The order of the levels of a one-electron model of Fl⁵⁺

In the continuum in three dimensions, H = −½∇² + V(r) in atomic units, with V(r) = −(6 + 108/(1 + 5.1(e^(1.4r) − 1)))/r. The parameters are round model values. A level's label starts with its number of radial nodes plus ℓ + 1. In what order do the bound levels come, as 109 spin-½ particles fill them, and how short a proof does each step have?

Bounds are rounded outwards (lower ones down, upper ones up), and each staircase's heights away from the curve that it bounds, sometimes with an extra margin. Gaps between levels come from the printed numbers.

At a fixed energy ε, w = √r times the radial function obeys w″ = Qw in the variable ln r, with Q = (ℓ + ½)² + 2r²(V − ε). By Sturm's theorem its zeros count the sector's levels below ε, and raising Q can only remove zeros. So a staircase above Q can prove that one level is below ε, and a staircase below Q that the next is above. The table lists consecutive levels from a validated integration, leaving out the deepest, with the running number of states. It then gives the gap to the next level, between the middles of their intervals and relative to the lower one's binding energy, a separating ε, and the fewest steps found for the two staircases, with at most 60 each and round radii.

level | E between | states | gap | ε | steps
5s | −25.15 and −25.14 | 62 | 12% | – | none found
5p | −22.14 and −22.13 | 68 | 25% | −19 | 54 + 40
5d | −16.54 and −16.53 | 78 | 44% | −13 | 26 + 11
5f | −9.306 and −9.305 | 92 | 20% | – | none found
6s | −7.481 and −7.480 | 94 | 16% | – | none found
6p | −6.308 and −6.307 | 100 | 32% | −5.3 | 54 + 28
6d | −4.277 and −4.276 | 110 | 39% | −3.4 | 30 + 36
7s | −2.591 and −2.590 | 112 | 13% | – | none found
5g | −2.2656 and −2.2655 | 130 | 3.2% | – | none found
7p | −2.1924 and −2.1923 | 136 | – | – | –
In this model the 109 particles leave one place free in 6d.

One of these pairs of staircases is written out below. On a step of height ±k², let a be k times its length in ln r. Then y = w′/w becomes k(y + k tanh a)/(k + y tanh a) for +k², and k(y − k tan a)/(k + y tan a) for −k². A finite first step starts w at y = k, and the last step adds a zero if it's entered with y < −k. A wall is an infinitely high step, which starts w at zero or ends the count. Each row gives the radius where a step ends, its height (proved in interval arithmetic), a, the new y and the zeros so far. The proof itself uses unrounded a and y.

For 5d < −13, Q = 6.25 − 12r + 26r² − 2160r/(51e^(1.4r) − 41), and a staircase above Q must give at least three zeros:
r | height | a | y | zeros
0.017 | 6.3 | – | 2.510 | 0
0.025 | 2.8 | 0.6453 | 1.868 | 0
0.032 | 1.4 | 0.2921 | 1.522 | 0
0.039 | 0.3 | 0.1084 | 1.216 | 0
0.045 | −0.7 | 0.1197 | 0.9495 | 0
0.052 | −1.5 | 0.1771 | 0.6413 | 0
0.058 | −2.4 | 0.1692 | 0.3519 | 0
0.065 | −3.1 | 0.2006 | −0.005942 | 0
0.072 | −3.8 | 0.1994 | −0.4001 | 0
0.08 | −4.5 | 0.2235 | −0.9218 | 0
0.091 | −5.3 | 0.2966 | −1.852 | 0
0.15 | −6.2 | 1.244 | 7.690 | 1
0.185 | −9.7 | 0.6532 | 1.837 | 1
0.21 | −11 | 0.4204 | 0.2838 | 1
0.45 | −11.6 | 2.596 | 2.478 | 2
0.52 | −10.3 | 0.4640 | 0.6288 | 2
0.58 | −8.9 | 0.3258 | −0.3538 | 2
0.63 | −7.5 | 0.2265 | −1.015 | 2
0.68 | −6 | 0.1871 | −1.605 | 2
0.73 | −4.3 | 0.1471 | −2.160 | 2
0.79 | −2 | 0.1117 | −2.797 | 2
0.86 | 0.8 | 0.07594 | −3.578 | 2
0.96 | 5.3 | 0.2532 | −4.892 | 2
1.1 | 12.5 | 0.4813 | −8.685 | 2
1.6 | 45.8 | 2.536 | 7.488 | 3
∞ | wall | – | – | 3

For 5f > −13, Q = 12.25 − 12r + 26r² − 2160r/(51e^(1.4r) − 41), and a staircase below Q must give at most one zero:
r | height | a | y | zeros
0.062 | 2.44 | – | 1.562 | 0
0.085 | 0.25 | 0.1578 | 1.102 | 0
0.105 | −1.28 | 0.2391 | 0.6676 | 0
0.13 | −2.79 | 0.3567 | 0.03921 | 0
0.155 | −3.96 | 0.3500 | −0.6823 | 0
0.19 | −5.16 | 0.4625 | −2.134 | 0
0.47 | −6.74 | 2.351 | 0.2661 | 1
0.57 | −5.31 | 0.4445 | −0.7882 | 1
0.69 | −3.18 | 0.3407 | −1.684 | 1
0.88 | 0.32 | 0.1376 | −2.710 | 1
∞ | 7.62 | – | k ≈ 2.760 | 1